Delsarte–Yudin bounds for 32 particles on the sphere S⁴ with the dome-shaped repulsion max(0, 1 − (r/1.4)²)²

N = 32 classical particles lie on the unit sphere in ℝ⁵, and r is the chord between two. The energy E sums max(0, 1 − (r/1.4)²)² over all 496 pairs, and E₀ is its minimum. Particles may coincide.

Bounds are rounded outwards (lower ones down, upper ones up). Gaps and the slack on the trial come from the printed bounds.

Write max(0, 1 − (r/1.4)²)² as f(t), with t = x·y = 1 − r²/2. The zonal polynomials of S⁴ are P₁ = t, P₂ = (5t² − 1)/4, P₃ = (7t³ − 3t)/4, P₄ = (21t⁴ − 14t² + 1)/8, P₅ = (33t⁵ − 30t³ + 5t)/8, … By the addition theorem, each structure factor S_k = 1 + (1/16) Σ_pairs P_k(t) is a sum of squares. For h = Σ c_k P_k,
E = 512 c₀ − 16 h(1) + Σ_pairs (f − h) + 16 Σ_(k≥1) c_k S_k,
so E₀ ≥ 512 c₀ − 16 h(1) if h ≤ f and c₁, c₂, … ≥ 0. Numerically f = 0.0965 + 0.305 P₁ + 0.398 P₂ + 0.244 P₃ + 0.00893 P₄ − 0.0736 P₅ − 0.00681 P₆ + 0.0410 P₇ + … The negative P₅ term rules out h = f.

Linear programs find h, and interval arithmetic proves h ≤ f. The dual optimum (uncertified) gives a particle w partners at each contact point t, and its first negative S_k shows the least degree worth trying next. Up to degree 1 nothing beats h = 0 noticeably.
degree | t (w) with w ≥ 0.01 | f(t) | lower bound | next S_k ≤ −0.002 (k ≤ 20) | seconds
2 | −1 (4.8), 0.147 (26.2) | 0, 0.017 | 6.9 | S₃ = −6.6 | 0.09
3 | −0.623 (9.3), 0.179 (20.5), 1 (1.1) | 0, 0.026, 1 | 26.7244 | – | 0.08

The best of 300 descents puts the particles on 16 sites, to within r = 0.02: 16 sites holding 2. Pairs of sites lie at t = −3/5 (×40), 1/5 (×80). Its S_k start 0, 0, 0, 1.5, 5.1, 1.8, 0. Its verified energy gives 26.7244 ≤ E₀ ≤ 26.7956. Random positions average 47.87, so the correlation energy (the amount that the upper bound saves) is 21.07. Relative to the correlation energy, the gap is 94% at degree 2 and 0.34% at 3.

A short certificate is exactly
h = 0.083439 + 0.29589 P₁ + 0.38481 P₂ + 0.23586 P₃,
with h ≤ f proved on 11 subintervals. It has h(1) = 0.999999 against f(1) = 1, so E₀ ≥ 26.7207. Its slack on the trial is 0.0749. From unrounded values, the S_k supply under 0.1% of that. The table shares out the rest, assigning the trial's pairs to the nearest local minimum of f − h.
t | P₁, P₂, P₃ | f | h | pairs | share of slack
−0.623 | −0.623, 0.235, 0.044 | 0 | −0.000008 | 160 | 32.4%
0.179 | 0.179, −0.21, −0.124 | 0.026323 | 0.026316 | 320 | 67.6%
1 | 1, 1, 1 | 1.000000 | 0.999999 | 16 | under 0.1%

The same h gives E₀ ≥ 0.0417195N² − 0.4999995N for every N.
N | lower | trial's sites × occupancy | upper
30 | 22.547 | 14×2 + 2×1 | 23.214
31 | 24.592 | 15×2 + 1×1 | 25.003
32 | 26.7207 | 16×2 | 26.7956
33 | 28.932 | 1×3 + 15×2 | 29.381
34 | 31.227 | 2×3 + 14×2 | 31.974

Must particles come close? If all pairs have r ≥ r₀, h ≤ f is only needed there, and degree 20 gives E ≥ 26.7307 for r₀ = 0.05, E ≥ 26.7496 for r₀ = 0.1 and E ≥ 26.8294 for r₀ = 0.2. The last exceeds the upper bound, so every ground state has a pair with r < 0.2.